Casimir inequalities for a spin-½ Heisenberg strip with four sites, one square and three hexagons per cell

Each cell n ∈ ℤ has spins aₙ, bₙ, cₙ and dₙ of length ½ (ħ = 1), and

H = Σₙ [3 (aₙ·bₙ + aₙ·aₙ₊₁ + bₙ·bₙ₊₁ + dₙ·cₙ₊₁) + 2 (bₙ·dₙ + cₙ·aₙ₊₁)].

Bound the ground-state energy per cell, e, in exact rationals by adding angular momenta.

Bounds and percentage ranges are rounded outwards (lower ends down, upper ends up), but a fraction's decimal after ≈ is rounded to the nearest. The gap and percentages come from the printed bounds.

Averaged over n, let x = ⟨aₙ·bₙ⟩, y = ⟨aₙ·aₙ₊₁ + bₙ·bₙ₊₁⟩/2, z = ⟨bₙ·dₙ + cₙ·aₙ₊₁⟩/2 and u = ⟨dₙ·cₙ₊₁⟩, so that e = 3x + 6y + 4z + 3u. A block here is two groups of spins, with one coupling inside each and one between them. The pairs in a group of total length A add up to [A(A + 1) − Σs(s + 1)]/2, and groups of lengths A ≥ B have a scalar product in [−B(A + 1), AB]. A block's lowest level, averaged over its images under the lattice's symmetries, is a linear inequality on the means, and a linear program combines these.

Single bonds give x ≥ −3/4, y ≥ −3/4, z ≥ −3/4 and u ≥ −3/4, so e ≥ −9/4 − 9/2 − 3 − 9/4 = −12.

Blocks of three spins:
- a₁·(b₁ + a₂) ≥ −½×(1 + 1), so x + y ≥ −1 (the last optimum had −3/2).
- a₂·(a₁ + a₃) ≥ −½×(1 + 1), so y ≥ −1/2 (was −3/4).
- a₂·(a₁ + c₁) ≥ −½×(1 + 1), so y + z ≥ −1 (was −3/2).
- d₁·(b₁ + c₂) ≥ −½×(1 + 1), so z + u ≥ −1 (was −3/2).
Then e = 3(x + y) + 2y + (y + z) + 3(z + u) ≥ −3 − 1 − 1 − 3 = −8. An optimal point is x = −1/2, y = −1/2, z = −1/2, u = −1/2.

Blocks of four spins:
- a₂·(a₁ + b₂ + a₃) ≥ −½×(3/2 + 1), so x + 2y ≥ −5/4 (was −3/2).
- b₁·(a₁ + d₁ + b₂) ≥ −½×(3/2 + 1), so x + y + z ≥ −5/4 (was −3/2).
- a₂·(a₁ + c₁ + a₃) ≥ −½×(3/2 + 1), so 2y + z ≥ −5/4 (was −3/2).
Then e = (7/3)(x + 2y) + (2/3)(x + y + z) + (1/3)(2y + z) + 3(z + u) ≥ −35/12 − 5/6 − 5/12 − 3 = −43/6 ≈ −7.1667. An optimal point is x = −5/12, y = −5/12, z = −5/12, u = −7/12.

Blocks of five spins:
- a₂·(a₁ + c₁ + b₂ + a₃) ≥ −½×(2 + 1), so x + 2y + z ≥ −3/2 (was −5/3).
Then e = 2(x + 2y) + (x + 2y + z) + 3(z + u) ≥ −5/2 − 3/2 − 3 = −7. An optimal point is x = −3/4, y = −1/4, z = −1/4, u = −3/4. Such blocks of six gain nothing in x, y, z and u alone.

All two-group blocks of up to six among nine consecutive spins (ordered a₁, b₁, c₁, d₁, a₂, …), with 20 unknowns, stay at −7.

From above, take products of blocks in which two groups at full length are coupled to their least total spin. The projection theorem gives the moments, and a bond between blocks has their product. Periods of 1 and 2 cells were searched.
- Single spins, repeated every two cells: point a₁, c₁, d₁, b₂ up and b₁, a₂, c₂, d₂ down. Then x = −1/4, y = −1/4, z = −1/4 and u = −1/4, so e ≤ −4.
- Pairs, repeated every cell: couple a₁ with b₁ to a singlet, so that ⟨a₁·b₁⟩ = −3/4; likewise d₁ with c₂. Then x = −3/4, y = 0, z = 0 and u = −3/4, so e ≤ −9/2 = −4.5.
- Up to five spins, repeated every two cells: couple a₁ + b₂ (spin 1) with b₁ + a₂ (spin 1) to a singlet, so that, for example, ⟨a₁·b₁⟩ = −1/2; couple d₁ with c₂ to a singlet, so that ⟨d₁·c₂⟩ = −3/4; likewise d₂ with c₃. Then x = −1/2, y = (−2×1/2 + 2×0)/4 = −1/4, z = 0 and u = −3/4, so e ≤ −21/4 = −5.25.

Numerically, locally translation-invariant density matrices on 11 spins certify e ≥ −6.405 (1 s for the best cluster tried), and a matrix-product state of bond dimension 32 certifies e ≤ −6.072 (0.9 s). The gap between the rational bounds −7 and −21/4 is 1.75, about 29% of |e| ≈ 6.072. By the numerical bounds, the rational lower bound's own error is 34 to 54% of that gap.

The matrix-product state has x = −0.406, y = −0.341, z = −0.196 and u = −0.675 (uncertified). Its excess over −7, which includes its own error, is the sum of each inequality's slack times its multiplier:

inequality | slack | multiplier | product
x + 2y ≥ −5/4 | 0.162 | 2 | 0.324
x + 2y + z ≥ −3/2 | 0.216 | 1 | 0.216
z + u ≥ −1 | 0.129 | 3 | 0.387

These products, from the rounded means, add up to 0.927.

With coupling J on the x, y and u bonds, e = Jx + 2Jy + 4z + Ju. The inequalities above give:

J | optimal x, y, z, u | e ≥
0 to 2 | −1/4, −1/4, −3/4, −1/4 | −3 − J
2 to 8 | −1/4, −1/2, −1/4, −3/4 | −1 − 2J